Matching powers in a factorization for a well with exponential walls

(a) A particle on the line has H = −d²/dx² + V with V = (9/4)e^(−4x) + 3e^(−2x) − 6e^(−x) − (37/4)e^x + 4e^(2x) (ħ²/2m = 1). E₀ is its lowest energy. Choose the factorization so as to cancel as much of V as possible. Does it give E₀ exactly?
(b) As in (a), with V = 4e^(−4x) + 4e^(−2x) − 8e^(−x) − (37/4)e^x + 4e^(2x).
(c) As in (a), with V = 9e^(−4x) + 6e^(−2x) − 12e^(−x) − (37/4)e^x + 4e^(2x).

Bounds are rounded outwards (lower ones down, upper ones up). Gaps and percentages come from the rounded numbers as printed.

(a) Put y = e^(−x) > 0, so that y′ = −y and V = 9y⁴/4 + 3y² − 6y − 37/(4y) + 4/y².

For real W(x), integrating ‖ψ′ + Wψ‖² by parts gives H = A†A + U, with A = d/dx + W and U = V + W′ − W². As A†A ≥ 0, E₀ ≥ inf U, and a number lies under U if the difference can be written with no negative term. Take W = ay² + by + k + s/y, and cancel the coefficients in U of
  y⁴: 9/4 − a² = 0, take a = −3/2
  y³: −2ab = 3b = 0, so b = 0
  y²: −2ak − b² − 2a + 3 = 3k + 6 = 0, so k = −2
  y: −2as − 2bk − b − 6 = 3s − 6 = 0, so s = 2

With W = −3y²/2 − 2 + 2/y,
  W′ = 3y² + 2/y and W² = 9y⁴/4 + 6y² − 6y + 4 − 8/y + 4/y²
  U = 3/(4y) − 4
  y(U + 4) = 3/4 ≥ 0
so E₀ ≥ −4, though not with equality, as U isn't constant.

It pays to cancel less. For W = 25/(16y) − 11y/4,
  W′ = 11y/4 + 25/(16y) and W² = 121y²/16 − 275/32 + 625/(256y²)
  U = 9y⁴/4 − 73y²/16 − 13y/4 + 275/32 − 123/(16y) + 399/(256y²)
  y²(U + 13/4) = 9y⁶/4 − 73y⁴/16 − 13y³/4 + 379y²/32 − 123y/16 + 399/256 = (y − 1/2)²[y(y − 1)²(9y/4 + 27/4) + (67/8)(y − 215/268)² + 9941/42880] + (81/320)(y − 7/9)² ≥ 0
so E₀ ≥ −13/4 = −3.25.

Upper bound. The mean energy of any trial state is at least E₀. Take ψ = φ = y⁵ e^(−13y/2), so that ψ′/φ = 13y/2 − 5. Averaging over the normalized φ², ⟨yⁿ⁺¹⟩/⟨yⁿ⟩ = (n + 10)/13, so ⟨1/y²⟩ = 169/72, ⟨1/y⟩ = 13/9, ⟨y⟩ = 10/13, ⟨y²⟩ = 110/169 and ⟨y⁴⟩ = 1320/2197. Then
  kinetic = ⟨169y²/4 − 65y + 25⟩ = 55/2 − 50 + 25 = 5/2
  potential = ⟨9y⁴/4 + 3y² − 6y − 37/(4y) + 4/y²⟩ = 2970/2197 + 330/169 − 60/13 − 481/36 + 169/18 = −417851/79092
and E₀ ≤ 5/2 − 417851/79092 < −2.78.

So −3.25 ≤ E₀ ≤ −2.78, a gap of 11% of the zero-point energy (4.41). Numerically (uncertified) E₀ ≈ −2.909. On the same scale the lower bounds −4.00 and −3.25 miss it by 25% and 7.7%, and the upper by 2.9%.

(b) Put y = e^(−x) > 0, so that y′ = −y and V = 4y⁴ + 4y² − 8y − 37/(4y) + 4/y².

Take W = ay² + by + k + s/y, and cancel the coefficients in U of
  y⁴: 4 − a² = 0, take a = −2
  y³: −2ab = 4b = 0, so b = 0
  y²: −2ak − b² − 2a + 4 = 4k + 8 = 0, so k = −2
  y: −2as − 2bk − b − 8 = 4s − 8 = 0, so s = 2

With W = −2y² − 2 + 2/y,
  W′ = 4y² + 2/y and W² = 4y⁴ + 8y² − 8y + 4 − 8/y + 4/y²
  U = 3/(4y) − 4
  y(U + 4) = 3/4 ≥ 0
so E₀ ≥ −4, though not with equality, as U isn't constant.

It pays to cancel less. For W = 8/(5y) − 16y/5,
  W′ = 16y/5 + 8/(5y) and W² = 256y²/25 − 256/25 + 64/(25y²)
  U = 4y⁴ − 156y²/25 − 24y/5 + 256/25 − 153/(20y) + 36/(25y²)
  y²(U + 17/5) = 4y⁶ − 156y⁴/25 − 24y³/5 + 341y²/25 − 153y/20 + 36/25 = (y − 4/5)²[(y − 1/2)²(4y² + 5232y/625 + 5428/625) + 1268y³/625 + 79y²/625] + 107y/2500 + 788/15625 ≥ 0
so E₀ ≥ −17/5 = −3.4.

Upper bound. Take ψ = φ = y⁶ e^(−8y), so that ψ′/φ = 8y − 6. Averaging over the normalized φ², ⟨yⁿ⁺¹⟩/⟨yⁿ⟩ = (n + 12)/16, so ⟨1/y²⟩ = 128/55, ⟨1/y⟩ = 16/11, ⟨y⟩ = 3/4, ⟨y²⟩ = 39/64 and ⟨y⁴⟩ = 4095/8192. Then
  kinetic = ⟨64y² − 96y + 36⟩ = 39 − 72 + 36 = 3
  potential = ⟨4y⁴ + 4y² − 8y − 37/(4y) + 4/y²⟩ = 4095/2048 + 39/16 − 6 − 148/11 + 512/55 = −642999/112640
and E₀ ≤ 3 − 642999/112640 < −2.70.

So −3.40 ≤ E₀ ≤ −2.70, a gap of 14% of the zero-point energy (4.89). Numerically (uncertified) E₀ ≈ −2.849. On the same scale the lower bounds −4.00 and −3.40 miss it by 24% and 11%, and the upper by 3.0%.

(c) Put y = e^(−x) > 0, so that y′ = −y and V = 9y⁴ + 6y² − 12y − 37/(4y) + 4/y².

Take W = ay² + by + k + s/y, and cancel the coefficients in U of
  y⁴: 9 − a² = 0, take a = −3
  y³: −2ab = 6b = 0, so b = 0
  y²: −2ak − b² − 2a + 6 = 6k + 12 = 0, so k = −2
  y: −2as − 2bk − b − 12 = 6s − 12 = 0, so s = 2

With W = −3y² − 2 + 2/y,
  W′ = 6y² + 2/y and W² = 9y⁴ + 12y² − 12y + 4 − 8/y + 4/y²
  U = 3/(4y) − 4
  y(U + 4) = 3/4 ≥ 0
so E₀ ≥ −4, though not with equality, as U isn't constant.

It pays to cancel less. For W = 27/(16y) − 4y,
  W′ = 4y + 27/(16y) and W² = 16y² − 27/2 + 729/(256y²)
  U = 9y⁴ − 10y² − 8y + 27/2 − 121/(16y) + 295/(256y²)
  y²(U + 107/32) = 9y⁶ − 10y⁴ − 8y³ + 539y²/32 − 121y/16 + 295/256 = (y − 3/4)²[(y − 1/3)²(9y² + 39y/2 + 275/16) + 71y/48 + 7/576] + (73/256)(y − 1/2)² ≥ 0
so E₀ ≥ −107/32 > −3.35.

Upper bound. Take ψ = φ = y⁶ e^(−9y), so that ψ′/φ = 9y − 6. Averaging over the normalized φ², ⟨yⁿ⁺¹⟩/⟨yⁿ⟩ = (n + 12)/18, so ⟨1/y²⟩ = 162/55, ⟨1/y⟩ = 18/11, ⟨y⟩ = 2/3, ⟨y²⟩ = 13/27 and ⟨y⁴⟩ = 455/1458. Then
  kinetic = ⟨81y² − 108y + 36⟩ = 39 − 72 + 36 = 3
  potential = ⟨9y⁴ + 6y² − 12y − 37/(4y) + 4/y²⟩ = 455/162 + 26/9 − 8 − 333/22 + 648/55 = −25202/4455
and E₀ ≤ 3 − 25202/4455 = −11837/4455 < −2.65.

So −3.35 ≤ E₀ ≤ −2.65, a gap of 12% of the zero-point energy (5.68). Numerically (uncertified) E₀ ≈ −2.751. On the same scale the lower bounds −4.00 and −3.35 miss it by 22% and 11%, and the upper by 1.8%.